Density-matrix bounds for triplet Tl₂ as its bond stretches, (6e, 8o)

The bond length is set to r = 2.7, 3.14, 3.8, 4.6, 5.3, 6.3 and 7.8 Å. At each point H is the Coulomb Hamiltonian of 6 electrons in the 8 natural orbitals of a ³B₃u CASSCF/def2-SVP (core potential on Tl) solution, with 18 inner orbitals (4 ag, 1 b₁g, 2 b₂g, 2 b₃g, 1 au, 4 b₁u, 2 b₂u, 2 b₃u) kept full. This finite model is defined by its integrals in double precision, and its lower bounds say nothing about the continuum.

Orbitals at 3.14 Å (D2h labels; main atomic weights):
1 (ag): σ; Tl 6s 90%
2 (b₁u): σ*; Tl 6s 88%, Tl 6p 10%
3 (ag): σ; Tl 6p 93%
4 (b₃u): π; Tl 6p 99%
5 (b₂g): π*; Tl 6p 97%
6 (b₁u): σ*; Tl 6p 84%, Tl 6s 9%
7 (b₂u): π; Tl 6p 83%, non-valence 17%
8 (b₃g): π*; Tl 6p 89%, non-valence 11%

E(r) is H's lowest triplet eigenvalue, in millihartree (mEh) from −343.040 hartree. The correlation energy will mean its depth below Φ, the high-spin determinant of these orbitals with most weight in that state. How do the lower bounds hold up along this path, and what do they prove about its shape?

Energy bounds are rounded outwards (lower ones down, upper ones up). The gaps and percentages that follow come from the printed numbers.

⟨H⟩ is linear in the one- and two-electron density matrices (the moments), so its minimum under conditions that every state obeys is a lower bound, here certified in interval arithmetic. The minimizing moments are called the optimum. With annihilators a, occupations n = a†a and their total N, ⟨B†B⟩ ≥ 0 for any linear combination B of monomials aa (D), a†a† (Q) or a†a (G). For aaa (T1) or a†aa (T2), the three-electron terms cancel in ⟨B†B + BB†⟩ ≥ 0. With S_z = S = 1, the sum rules are ⟨X(N↑ − 4)⟩ = ⟨X(N↓ − 2)⟩ = ⟨XS₊⟩ = 0 for X = 1 or a†a.

Full CI gives the trial state Ψ (³B₃u), which is numerically exact, so the gaps below are the lower bounds' own slack.
r | natural occupations | weight of Φ | correlation energy | E ≤
2.7 Å | 1.97 1.94 1.00 0.99 0.03 0.03 0.02 0.02 | 0.94 | 41.1 | −21.674
3.14 Å | 1.97 1.94 0.99 0.98 0.03 0.03 0.03 0.03 | 0.93 | 41.3 | −41.219
3.8 Å | 1.96 1.95 0.95 0.95 0.06 0.06 0.03 0.03 | 0.90 | 43.4 | −34.242
4.6 Å | 1.96 1.96 0.85 0.85 0.17 0.17 0.03 0.03 | 0.81 | 52.1 | −21.199
5.3 Å | 1.96 1.96 0.73 0.73 0.28 0.28 0.03 0.03 | 0.70 | 63.8 | −14.766
6.3 Å | 1.96 1.96 0.61 0.61 0.40 0.40 0.03 0.03 | 0.58 | 80.4 | −11.161
7.8 Å | 1.96 1.96 0.53 0.53 0.48 0.48 0.03 0.03 | 0.51 | 97.2 | −9.884
At 6.3 Å and 7.8 Å, Φ is a poor reference. It may lie well above the Hartree–Fock determinant, which would make the relative gaps there look smaller.

Lower bounds, with each gap as a share of the correlation energy:
r | DQ | DQG | DQG+T1 | DQG+T1+T2
2.7 Å | −210.5 (459%) | −27.86 (15%) | −25.26 (8.7%) | −21.804 (0.32%)
3.14 Å | −281 (581%) | −46.45 (13%) | −44.12 (7.0%) | −41.339 (0.29%)
3.8 Å | −354 (737%) | −37.95 (8.5%) | −36.071 (4.2%) | −34.314 (0.17%)
4.6 Å | −428 (781%) | −23.83 (5.0%) | −22.181 (1.9%) | −21.231 (0.061%)
5.3 Å | −485 (737%) | −16.602 (2.9%) | −15.454 (1.1%) | −14.782 (0.025%)
6.3 Å | −557 (679%) | −12.412 (1.6%) | −11.698 (0.67%) | −11.168 (0.0087%)
7.8 Å | −641 (649%) | −10.857 (1.0%) | −10.348 (0.48%) | −9.887 (0.0031%)
mean seconds | 0.1 | 0.3 | 0.6 | 3.4

Next is the DQG optimum, uncertified. An eigenvalue is the least value of a condition's mean square over B with coefficients of norm 1 (– if above −10⁻⁵). At 6.3 Å and 7.8 Å another triplet is so close that the optimum may resemble a mixture of states.
r | DQG gap | largest difference from Ψ's occupations | T1 eigenvalue | T2 eigenvalue | gap closed by T1
2.7 Å | 6.186 | 0.030 | −0.0090 | −0.015 | 42%
3.14 Å | 5.231 | 0.020 | −0.0094 | −0.017 | 45%
3.8 Å | 3.708 | 0.018 | −0.010 | −0.016 | 51%
4.6 Å | 2.631 | 0.027 | −0.012 | −0.011 | 63%
5.3 Å | 1.836 | 0.023 | −0.011 | −0.012 | 63%
6.3 Å | 1.251 | 0.038 | −0.0079 | −0.019 | 57%
7.8 Å | 0.973 | 0.054 | −0.0071 | −0.022 | 52%

At 2.7 Å, where the DQG gap is largest in mEh, Ψ has the leading weights |22110000⟩ 0.938, |11111010⟩ 0.012, |21110001⟩ 0.0091 (digits are occupations of that point's natural orbitals, in order). The DQG optimum violates T2, for example on orbitals 1 [σ], 2 [σ*], 3 [σ] and 8 [σ*]. Take B₁ = a†₃↓a₈↑a₁↑ and B₂ = a†₁↓a₂↑a₁↑ (braces are anticommutators).
rounded mean of | Ψ | DQG
{B₁†, B₁} = n₁↑(1−n₃↓)n₈↑ + (1−n₁↑)n₃↓(1−n₈↑) = n₃↓ − n₁↑n₃↓ + n₁↑n₈↑ − n₃↓n₈↑ | 0.0089 | 0.0013
{B₂†, B₂} = n₁↑(1−n₁↓)n₂↑ + (1−n₁↑)n₁↓(1−n₂↑) | 0.0025 | −0.0008
{B₁†, B₂} = [n₁↑ + (1−n₁↑)]a†₁↓a†₈↑a₃↓a₂↑ = a†₁↓a†₈↑a₃↓a₂↑ | 0.0010 | 0.0032
The last column's −0.0008 for B₂ is already impossible, and the cross term makes it worse. For B = B₁ − B₂, ⟨B†B + BB†⟩ = 0.0013 − 0.0008 − 2×0.0032 = −0.0059, against 0.0094 in Ψ. Alone, this 2×2 block gives E ≥ −27.81, closing 0.8% of the gap.

That optimum also violates T1, for example on orbitals 1 [σ], 5 [π] and 7 [π*]. For B = a₇↑a₅↑a₁↑, {B†, B} = n₁↑n₅↑n₇↑ + (1−n₁↑)(1−n₅↑)(1−n₇↑) = 1 − n₁↑ − n₅↑ − n₇↑ + n₁↑n₅↑ + n₁↑n₇↑ + n₅↑n₇↑ has the mean 0.002 in Ψ, but −0.003 in that optimum. Alone, this inequality gives E ≥ −27.84, closing 0.3% of the gap.

At 3.14 Å, Ψ has the leading weights |22110000⟩ 0.933, |22001100⟩ 0.014, |11110011⟩ 0.012. The DQG optimum violates T2, for example on orbitals 2 [σ*], 4 [π] and 5 [π*]. Take B₁ = a†₅↓a₄↑a₂↑ and B₂ = a†₂↓a₅↑a₄↑.
rounded mean of | Ψ | DQG
{B₁†, B₁} = n₂↑n₄↑(1−n₅↓) + (1−n₂↑)(1−n₄↑)n₅↓ = n₅↓ + n₂↑n₄↑ − n₂↑n₅↓ − n₄↑n₅↓ | 0.954 | 0.957
{B₂†, B₂} = (1−n₂↓)n₄↑n₅↑ + n₂↓(1−n₄↑)(1−n₅↑) | 0.005 | −0.001
{B₁†, B₂} = [n₄↑ + (1−n₄↑)]a†₂↑a†₂↓a₅↓a₅↑ = a†₂↑a†₂↓a₅↓a₅↑ | −0.052 | −0.064
The last column's −0.001 for B₂ is already impossible, and the cross term makes it worse. For B = B₁ + 9B₂, ⟨B†B + BB†⟩ = 0.957 − 81×0.001 − 18×0.064 = −0.276, against 0.423 in Ψ. Alone, this 2×2 block gives E ≥ −46.42, closing 0.6% of the gap.

That optimum also violates T1, for example on orbitals 2 [σ*], 3 [σ], 6 [σ*] and 7 [π]. Take B₁ = a₇↑a₆↑a₃↓ and B₂ = a₇↑a₃↑a₂↓.
rounded mean of | Ψ | DQG
{B₁†, B₁} = n₃↓n₆↑n₇↑ + (1−n₃↓)(1−n₆↑)(1−n₇↑) = 1 − n₃↓ − n₆↑ − n₇↑ + n₃↓n₆↑ + n₃↓n₇↑ + n₆↑n₇↑ | 0.954 | 0.962
{B₂†, B₂} = n₂↓n₃↑n₇↑ + (1−n₂↓)(1−n₃↑)(1−n₇↑) | 0.013 | 0.004
{B₁†, B₂} = [n₇↑ + (1−n₇↑)]a†₃↓a†₆↑a₃↑a₂↓ = a†₃↓a†₆↑a₃↑a₂↓ | 0.072 | 0.089
In the last column the cross term's size exceeds the Cauchy–Schwarz limit √(0.962×0.004) = 0.062. For B = B₁ − 8B₂, ⟨B†B + BB†⟩ = 0.962 + 64×0.004 − 16×0.089 = −0.206, against 0.634 in Ψ. Alone, this 2×2 block gains next to nothing.

At 7.8 Å, Ψ has the leading weights |22110000⟩ 0.507, |22001100⟩ 0.454, |11110011⟩ 0.0073. The DQG optimum violates T1, for example on orbitals 2, 5 [σ*] and 8 [π]. For B = a₈↑a₅↑a₂↑, {B†, B} = n₂↑n₅↑n₈↑ + (1−n₂↑)(1−n₅↑)(1−n₈↑) = 1 − n₂↑ − n₅↑ − n₈↑ + n₂↑n₅↑ + n₂↑n₈↑ + n₅↑n₈↑ has the mean 0.009 in Ψ, but −0.003 in that optimum. Alone, this inequality gains next to nothing.

One point's lower bound and another's upper bound enclose E(7.8 Å) − E(3.14 Å), which the trial energies put at 31.335.
conditions | at least | at most | width over that
DQG | −10.857 − (−41.219) = 30.362 | −9.884 − (−46.45) = 36.566 | 20%
DQG+T1 | −10.348 − (−41.219) = 30.871 | −9.884 − (−44.12) = 34.236 | 11%
DQG+T1+T2 | −9.887 − (−41.219) = 31.332 | −9.884 − (−41.339) = 31.455 | 0.39%
DQG proves that 3.14 Å is the lowest of these points in this orbital space, whereas DQ cannot rule out 2.7 Å, 3.8 Å, 4.6 Å, 5.3 Å, 6.3 Å or 7.8 Å.